Order of two Bloch levels at X in a tetragonal lattice with space group P4cc

A particle in the infinite continuum has H = −∇² + V, with

V = −0.5 C₁ − 0.4 C₂ − 0.4 C₃
C₁ = cos x + cos y
C₂ = sin 2z
C₃ = sin 2x sin y sin z − sin x sin 2y sin z

The coordinates are the phases bᵢ·r of the cell's reciprocal basis, so ∇² = ∂x² + ∂y² + 0.75∂z², with energies in units of ħ²b₁²/2m. Reciprocal vectors G = (h, j, l) have integer entries, and |G|² = h² + j² + 0.75l².

At Bloch vector k = (1/2, 0, 0), sector A is odd under (x, y, z) → (−x, y, z + π) and (−x, −y, z). Sector B is even under (−x, y, z + π) and (x, −y, z + π). Bound their lowest levels, E_A and E_B, and Δ = E_B − E_A.

Bounds are rounded outwards (lower ones down, upper ones up). Percentages, and bounds on Δ for this V, come from the printed numbers.

Term by term V ≥ −(0.5×2 + 0.4×1 + 0.4×2) = −2.2, and subdividing the cell proves V ≥ v = −1.41.

Sector A has symmetrized waves of kinetic energy 0.25, 1.25, 2, …, of which 15 are needed.

function | kinetic energy t | mean square
f₁ = sin(x/2) | 0.25 | 1/2
f₂ = sin(x/2) cos y | 1.25 | 1/4
f₃ = cos(x/2) sin y sin z | 2 | 1/8
f₄ = sin(3x/2) | 2.25 | 1/2
f₅ = sin(3x/2) cos y | 3.25 | 1/4
f₆ = sin(x/2) sin 2z | 3.25 | 1/4
f₇ = cos(3x/2) sin y sin z | 4 | 1/8
f₈ = sin(x/2) cos 2y | 4.25 | 1/4
f₉ = sin(x/2) cos y sin 2z | 4.25 | 1/8
f₁₀ = cos(x/2) sin 2y sin z | 5 | 1/8
f₁₁ = cos(3x/2) sin 2y sin z | 7 | 1/8
f₁₂ = cos(5x/2) sin y sin z | 8 | 1/8
f₁₃ = cos(x/2) sin 3y sin z | 10 | 1/8
f₁₄ = cos(5x/2) sin 2y sin z | 11 | 1/8
f₁₅ = cos(3x/2) sin 3y sin z | 12 | 1/8

C₁f₁ = −(1/2) f₁ + f₂ + (1/2) f₄
C₂f₁ = f₆
C₃f₁ = (1/2) f₇ − (1/2) f₁₀ + (1/2) f₁₁ − (1/2) f₁₂
Vf₁ = 0.25 f₁ − 0.5 f₂ − 0.25 f₄ − 0.4 f₆ − 0.2 f₇ + 0.2 f₁₀ − 0.2 f₁₁ + 0.2 f₁₂
C₁f₂ = (1/2) f₁ − (1/2) f₂ + (1/2) f₅ + (1/2) f₈
C₂f₂ = f₉
C₃f₂ = −(1/4) f₃ + (1/4) f₇ + (1/4) f₁₁ − (1/4) f₁₃ − (1/4) f₁₄ + (1/4) f₁₅
Vf₂ = −0.25 f₁ + 0.25 f₂ + 0.1 f₃ − 0.25 f₅ − 0.1 f₇ − 0.25 f₈ − 0.4 f₉ − 0.1 f₁₁ + 0.1 f₁₃ + 0.1 f₁₄ − 0.1 f₁₅

So f₁ has energy θ = 0.25 + 0.25 = 0.5, and squared couplings (after normalization) w₂ = 0.5²/2 = 0.125, w₄ = 0.25² = 0.0625, w₆ = 0.4²/2 = 0.08, w₇ = 0.2²/4 = 0.01, w₁₀ = 0.2²/4 = 0.01, w₁₁ = 0.2²/4 = 0.01 and w₁₂ = 0.2²/4 = 0.01. Orthogonal to f₁ and f₂, H ≥ t + v ≥ 2 − 1.41 = 0.59. So E = 0.227 is a lower bound if the Schur complement of H − E on f₁ and f₂ is nonnegative. Each other function lowers that by at most the product of its couplings over t + v − E, which leaves 1/2 × [[a, b], [b, c]], with
a = 0.273 − 0.0625/0.613 − 0.08/1.613 − 0.01/2.363 − 0.01/3.363 − 0.01/5.363 − 0.01/6.363 ≥ 0.1108
c = 0.6365 − 0.0025/0.363 − 0.03125/1.613 − 0.0025/2.363 − 0.07125/2.613 − 0.0025/5.363 − 0.0025/8.363 − 0.0025/9.363 − 0.0025/10.363 ≥ 0.5806
|b| = |−0.25 − 0.005/2.363 − 0.005/5.363| ≤ 0.2531
As a > 0 and ac ≥ b², E_A ≥ 0.227. From above, f₁ + u f₂ has energy (0.5 − 0.5 u + 0.75 u²)/(1 + 0.5 u²), and u = 0.45 gives E_A ≤ 0.388.

Sector B starts at t = 0.25, 1.25, 2, …, of which 15 are needed.

function | t | mean square
g₁ = cos(x/2) | 0.25 | 1/2
g₂ = cos(x/2) cos y | 1.25 | 1/4
g₃ = sin(x/2) sin y sin z | 2 | 1/8
g₄ = cos(3x/2) | 2.25 | 1/2
g₅ = cos(3x/2) cos y | 3.25 | 1/4
g₆ = cos(x/2) sin 2z | 3.25 | 1/4
g₇ = sin(3x/2) sin y sin z | 4 | 1/8
g₈ = cos(x/2) cos 2y | 4.25 | 1/4
g₉ = cos(x/2) cos y sin 2z | 4.25 | 1/8
g₁₀ = sin(x/2) sin 2y sin z | 5 | 1/8
g₁₁ = sin(3x/2) sin 2y sin z | 7 | 1/8
g₁₂ = sin(5x/2) sin y sin z | 8 | 1/8
g₁₃ = sin(x/2) sin 3y sin z | 10 | 1/8
g₁₄ = sin(5x/2) sin 2y sin z | 11 | 1/8
g₁₅ = sin(3x/2) sin 3y sin z | 12 | 1/8

C₁g₁ = (1/2) g₁ + g₂ + (1/2) g₄
C₂g₁ = g₆
C₃g₁ = (1/2) g₇ − (1/2) g₁₀ − (1/2) g₁₁ + (1/2) g₁₂
Vg₁ = −0.25 g₁ − 0.5 g₂ − 0.25 g₄ − 0.4 g₆ − 0.2 g₇ + 0.2 g₁₀ + 0.2 g₁₁ − 0.2 g₁₂
C₁g₂ = (1/2) g₁ + (1/2) g₂ + (1/2) g₅ + (1/2) g₈
C₂g₂ = g₉
C₃g₂ = −(1/4) g₃ − (1/4) g₇ + (1/4) g₁₁ − (1/4) g₁₃ + (1/4) g₁₄ − (1/4) g₁₅
Vg₂ = −0.25 g₁ − 0.25 g₂ + 0.1 g₃ − 0.25 g₅ + 0.1 g₇ − 0.25 g₈ − 0.4 g₉ − 0.1 g₁₁ + 0.1 g₁₃ − 0.1 g₁₄ + 0.1 g₁₅

Here θ = 0.25 − 0.25 = 0, and w₂ = 0.5²/2 = 0.125, w₄ = 0.25² = 0.0625, w₆ = 0.4²/2 = 0.08, w₇ = 0.2²/4 = 0.01, w₁₀ = 0.2²/4 = 0.01, w₁₁ = 0.2²/4 = 0.01 and w₁₂ = 0.2²/4 = 0.01. Keeping g₁ and g₂, with E = −0.216 below 2 − 1.41:
a = 0.216 − 0.0625/1.056 − 0.08/2.056 − 0.01/2.806 − 0.01/3.806 − 0.01/5.806 − 0.01/6.806 ≥ 0.1085
c = 0.608 − 0.0025/0.806 − 0.03125/2.056 − 0.0025/2.806 − 0.07125/3.056 − 0.0025/5.806 − 0.0025/8.806 − 0.0025/9.806 − 0.0025/10.806 ≥ 0.5642
|b| = |−0.25 + 0.005/2.806 + 0.005/5.806| ≤ 0.2474
As a > 0 and ac ≥ b², E_B ≥ −0.216. From above, g₁ + u g₂ has energy (−0.5 u + 0.5 u²)/(1 + 0.5 u²), and u = 0.45 gives E_B ≤ −0.112.

So far −0.604 ≤ Δ ≤ −0.339, which already puts B lower. Now let P project on a sector's n functions of least kinetic energy, listed above or not. Ritz's upper bound ignores the rest. Schur's lower bound keeps the couplings to them, but lowers V to −1.41 among them. Aronszajn's lowers W = V + 1.41 ≥ 0 to WP(PWP)⁻¹PW, and also bounds the second level, which Temple's inequality needs.

sector | n | Ritz (upper) | Schur | Aronszajn | Temple | (upper − best lower)/splitting | time
A | 1 | 0.50 | −0.34 | −0.26 | no bound | 156% | 5 ms
A | 4 | 0.39 | 0.22 | 0.24 | 0.03 | 31% | 5 ms
A | 10 | 0.327 | 0.310 | 0.311 | 0.273 | 3.3% | 7 ms
A | 23 | 0.3165 | 0.3150 | 0.3150 | 0.3078 | 0.31% | 9 ms
A | 54 | 0.315304 | 0.315256 | 0.315257 | 0.314787 | 0.0096% | 17 ms
A | 126 | 0.31526161 | 0.31526124 | 0.31526124 | 0.31525451 | 7.6×10⁻⁵% | 55 ms
B | 1 | 0.00 | −0.49 | −0.41 | −1.46 | 84% | 4 ms
B | 4 | −0.112 | −0.216 | −0.206 | −0.294 | 19% | 5 ms
B | 10 | −0.163 | −0.176 | −0.175 | −0.202 | 2.5% | 6 ms
B | 23 | −0.1709 | −0.1726 | −0.1726 | −0.1804 | 0.35% | 8 ms
B | 54 | −0.172301 | −0.172332 | −0.172331 | −0.172622 | 0.0062% | 17 ms
B | 126 | −0.17232815 | −0.17232834 | −0.17232834 | −0.17233171 | 3.9×10⁻⁵% | 56 ms

Hence −0.48758995 ≤ Δ ≤ −0.48758939, and B is lower. Among all the levels at this k (uncertified), E_A is band 2 and E_B is band 1.

First-order perturbation theory gives Δ = −0.5. Second order gives 0.5 − 0.125/1 − 0.0625/2 − 0.08/3 − 0.01/3.75 − 0.01/4.75 − 0.01/6.75 − 0.01/7.75 ≈ 0.3095 for A, which is provably too low, by about 1.2% of |Δ|. For B it gives 0 − 0.125/1 − 0.0625/2 − 0.08/3 − 0.01/3.75 − 0.01/4.75 − 0.01/6.75 − 0.01/7.75 ≈ −0.1905, which is provably too low, by about 3.7% of |Δ|.

With λV in place of V, second order predicts Δ ≈ −0.5 λ.

λ | predicted | certified Δ
−1 | 0.500 | [0.487, 0.488]
0.25 | −0.125 | [−0.125, −0.124]
0.5 | −0.250 | [−0.249, −0.248]
1 | −0.500 | [−0.488, −0.487]
2 | −1.00 | [−0.919, −0.918]
4 | −2.00 | [−1.58, −1.57]